Heisenberg star of four spins with a mode that stretches one bond

With Pauli matrices X, Y, Z, and no cut-off on the quanta, whose energy is the unit,
H = h + a†a + gV(a + a†), g = 0.3,
h = 0.25(Z₁ + Z₂ + Z₃ + Z₄) + 0.5(X₁X₂ + Y₁Y₂ + Z₁Z₂ + X₁X₃ + Y₁Y₃ + Z₁Z₃ + X₁X₄ + Y₁Y₄ + Z₁Z₄),
V = X₁X₄ + Y₁Y₄ + Z₁Z₄.
Enclose the lowest energy E.

Bounds, which may include a small safety margin, are rounded outwards (lower ones down, upper ones up). Gaps come from the printed numbers.

h has the lowest level −3.000. With |A|² = A†A, dropping |a + gV|² leaves h − 0.09V² ≥ −3.606, where
V² = 3 − 2(X₁X₄ + Y₁Y₄ + Z₁Z₄).
The bound ignores the commutators
C = [h, V] = i(X₁Y₂Z₄ − X₁Z₂Y₄ − Y₁X₂Z₄ + Y₁Z₂X₄ + Z₁X₂Y₄ − Z₁Y₂X₄ + X₁Y₃Z₄ − X₁Z₃Y₄ − Y₁X₃Z₄ + Y₁Z₃X₄ + Z₁X₃Y₄ − Z₁Y₃X₄),
D = [V, C] = −4(X₁X₂ + Y₁Y₂ + Z₁Z₂ + X₁X₃ + Y₁Y₃ + Z₁Z₃ − X₂X₄ − Y₂Y₄ − Z₂Z₄ − X₃X₄ − Y₃Y₄ − Z₃Z₄),
C†C = 12 − 2(X₁X₂ + Y₁Y₂ + Z₁Z₂ + X₁X₃ + Y₁Y₃ + Z₁Z₃ + X₂X₄ + Y₂Y₄ + Z₂Z₄ + X₃X₄ + Y₃Y₄ + Z₃Z₄) − 4(X₁X₄ + Y₁Y₄ + Z₁Z₄ − X₂X₃ − Y₂Y₃ − Z₂Z₃) − 4(X₁X₂X₃X₄ + Y₁Y₂Y₃Y₄ + Z₁Z₂Z₃Z₄) − 2(X₁X₂Y₃Y₄ + X₁X₂Z₃Z₄ + X₁Y₂X₃Y₄ + X₁Z₂X₃Z₄ + Y₁X₂Y₃X₄ + Y₁Y₂X₃X₄ + Y₁Y₂Z₃Z₄ + Y₁Z₂Y₃Z₄ + Z₁X₂Z₃X₄ + Z₁Y₂Z₃Y₄ + Z₁Z₂X₃X₄ + Z₁Z₂Y₃Y₄).

Eigenstates have ⟨[H, Va]⟩ = ⟨(C − V)a − gV²⟩ = 0. Adding cg times this and its adjoint turns the square into |a + g(1 − c)V − gcC|², and leaves h − g²[(1 + c²)V² − c(1 − c)D + c²C†C]. Its lowest level, a lower bound on E for any c, is at least −3.533 at c = 0.05, −3.487 at 0.1, −3.470 at 0.15, −3.480 at 0.2 and −3.517 at 0.25 (near the best of eleven values tried, 8 ms in all). For c = 0.15 the operator is
h − 0.092025V² + 0.011475D − 0.002025C†C = −0.300375 + 0.25(Z₁ + Z₂ + Z₃ + Z₄) + 0.45815(X₁X₂ + Y₁Y₂ + Z₁Z₂ + X₁X₃ + Y₁Y₃ + Z₁Z₃) + 0.69215(X₁X₄ + Y₁Y₄ + Z₁Z₄) − 0.0081(X₂X₃ + Y₂Y₃ + Z₂Z₃) + 0.04995(X₂X₄ + Y₂Y₄ + Z₂Z₄ + X₃X₄ + Y₃Y₄ + Z₃Z₄) + 0.0081(X₁X₂X₃X₄ + Y₁Y₂Y₃Y₄ + Z₁Z₂Z₃Z₄) + 0.00405(X₁X₂Y₃Y₄ + X₁X₂Z₃Z₄ + X₁Y₂X₃Y₄ + X₁Z₂X₃Z₄ + Y₁X₂Y₃X₄ + Y₁Y₂X₃X₄ + Y₁Y₂Z₃Z₄ + Y₁Z₂Y₃Z₄ + Z₁X₂Z₃X₄ + Z₁Y₂Z₃Y₄ + Z₁Z₂X₃X₄ + Z₁Z₂Y₃Y₄).

The adiabatic bound works with the coordinate q = (a + a†)/2 instead. The zero-point energy of an oscillator of frequency κ gives a†a ≥ (1 − κ²)q² − (1 − κ)/2, and what is left can be minimized at each q. The lowest level of h + 0.6qV is concave in q, so it lies above its chords, and its slope is at most 1.8 in size. At q = −1.2, −1, …, 1.2 it is at least −2.479, −2.478, −2.508, −2.572, −2.675, −2.818, −3.001, −3.217, −3.461, −3.728, −4.013, −4.312, −4.621. With κ = 0.35 the worst piece is −2.817 − 1.495q + 0.8775q² − 0.325, at q ≈ 0.852, so E ≥ −3.779. A finer and wider grid gives −3.778 at κ = 0.35, and a coherent state at q = 0.7 gives E ≤ −3.378.

Ritz gives −3.286 with 1 quantum, −3.384 with 2, −3.4208 with 4 and −3.4223308 with 8. From below, E ≥ x if every 16×16 pivot Fₙ = h + n − x − (n + 1)g²VFₙ₊₁⁻¹V is positive, where a completed square shows Fₙ ≥ n/2 for large n. With that and Ritz at 17 quanta, E is in [−3.4223312, −3.4223311] (40 ms). Relative to the shift from h's level (≈ 0.422) the gaps are 44% (square), 11% (commutator) and 84% (adiabatic).

uncertified means | h | V² | D | C†C
lowest level at c = 0 | −2.97 | 7.08 | 19.33 | 32.00
at c = 0.15 | −2.93 | 7.40 | 18.09 | 32.00
Ritz state, with ⟨a†a⟩ ≈ 0.48 | −2.87 | 7.55 | 16.79 | 32.00

As g varies, with the lower bounds on the left:
g | square | commutator (c) | adiabatic (κ) | E | coherent state
0.075 | −3.036 | −3.026 (0.2) | −3.138 (0.85) | [−3.021, −3.020] | −3.016
0.15 | −3.145 | −3.105 (0.15) | −3.302 (0.7) | [−3.088, −3.087] | −3.069
0.225 | −3.333 | −3.248 (0.15) | −3.509 (0.5) | [−3.215, −3.214] | −3.179
0.3 | −3.606 | −3.470 (0.15) | −3.778 (0.35) | [−3.423, −3.422] | −3.378
0.45 | −4.441 | −4.244 (0.1) | −4.616 (0.15) | [−4.185, −4.184] | −4.154
0.6 | −5.701 | −5.503 (0.1) | −5.927 (0.1) | [−5.459, −5.458] | −5.443